How low can the lattice energy of rigid-ion SiPF be, over all crystal structures?

Ions are modelled as classical hard spheres with central point charges: Si⁴⁺ of radius 0.35 Å, P³⁻ of radius 2.1 Å and F⁻ of radius 1.35 Å. Two ions that don't overlap have the energy Z_i Z_j/r, with r in Å, so the unit is e²/(4πε₀ Å), about 14.4 eV. The radii only define a model, which needn't reproduce a real compound. Bound E₀, the infimum of the Ewald energy per formula unit over all periodic arrangements with the composition SiPF, at any density and with any cell.

Bounds are rounded outwards (lower ones down, upper ones up). Gaps come from the printed bounds.

Onsager spreads each charge over its ion's surface. By Newton's theorem no pair energy changes, and the total with the self-energies Z²/(2R) is a nonnegative field energy. So E₀ ≥ −(16/0.35 + 9/2.1 + 1/1.35)/2 ≈ −(45.7143 + 4.2857 + 0.7407)/2 ≥ −25.4. Shells of like sign may overlap, since that only lowers their repulsion. So the cations' shells can grow by δ if the anions' shrink by δ. The best δ solves 16/(0.35 + δ)² = 9/(2.1 − δ)² + 1/(1.35 − δ)², and δ = 0.88 gives E₀ ≥ −(16/1.23 + 9/1.22 + 1/0.47)/2 ≈ −(13.0081 + 7.377 + 2.1277)/2 ≥ −11.26.

The contact distances are Si–Si 0.7, Si–P 2.45, Si–F 1.7, P–P 4.2, P–F 3.45, F–F 2.7, and the radius ratios are 0.17 and 0.26. Each structure type (or its antitype) below has its free parameters tuned within a range and is shrunk until ions touch. Only the nearest shells are listed.
type | P around Si | F around Si | touching, to 0.5% | volume (Å³) | E, at most
half-Heusler | 4 at 2.99, 12 at 5.72 | 4 at 2.99, 12 at 5.72 | P–F | 82.1 | −7.25
PbFCl (c/a = 2.01) | 4 at 3.04, 1 at 3.60 | 4 at 2.98, 8 at 5.15 | P–P, P–F | 74.5 | −7.14
The first is F-43m with a = 6.900, P at (0, 0, 0), F at (1/2, 1/2, 1/2), Si at (1/4, 1/4, 1/4).
The half-Heusler type lies 4.01 above the better smearing bound. No shells overlap in it, so all of that is field energy.

More generally, replace each pair energy by a smooth h_ij(r) that is no larger beyond contact. If the matrix of Fourier transforms ĥ_ij(k) is positive semidefinite, the sum of h over all pairs and self-pairs is a sum of squares over k, so E₀ ≥ −[h_SiSi(0) + h_PP(0) + h_FF(0)]/2. A semidefinite program takes h_ij as a Gaussian-smoothed pair energy plus a polynomial in r² times a Gaussian, and interval arithmetic verifies it. Its dual is the relaxed optimum, a set of neighbour shells (uncertified, and counted only above 0.02 neighbours) that no crystal need have. Gaps are relative to the best lattice energy found.
method | P touching Si | F touching Si | h_SiSi(0), h_PP(0), h_FF(0) | lower bound | gap | seconds (per Gaussian width)
ionic radii | – | – | 45.714, 4.286, 0.741 | −25.4 | 250% | –
shifted radii | – | – | 13.008, 7.377, 2.128 | −11.26 | 55% | –
degree 3 | 3.28 | 1.85 | 9.1215, 7.2258, 2.0729 | −9.22 | 27% | 0.9
degree 7 | 2.92 | 1.58 | 8.931, 6.999, 1.863 | −8.90 | 23% | 2.0
degree 15 | 2.85 | 1.57 | 8.871, 6.983, 1.865 | −8.86 | 22% | 2.8
degree 23 | 2.85 | 1.57 | 8.870, 6.982, 1.865 | −8.86 | 22% | 7.5
So −8.86 ≤ E₀ ≤ −7.25.

nearest shells | relaxed optimum | half-Heusler type
Si around Si | 5.94 at 4.29, 8.32 at 5.08 | 12 at 4.88, 6 at 6.90
P around Si | 2.85 at 2.45, 10.3 at 5.04 | 4 at 2.99, 12 at 5.72
F around Si | 1.57 at 1.70, 9.04 at 4.28 | 4 at 2.99, 12 at 5.72
P around P | 6.27 at 4.20, 16.3 at 6.20 | 12 at 4.88, 6 at 6.90
F around P | 7.93 at 3.45, 3.63 at 5.42 | 6 at 3.45, 8 at 5.98
F around F | 1.74 at 2.70, 11 at 4.65 | 12 at 4.88, 6 at 6.90
Without the hard cores between like charges, the bound falls to −10.22, and the optimum has P–P pairs at 3.32, P–F pairs at 2.14 and F–F pairs at 1.15.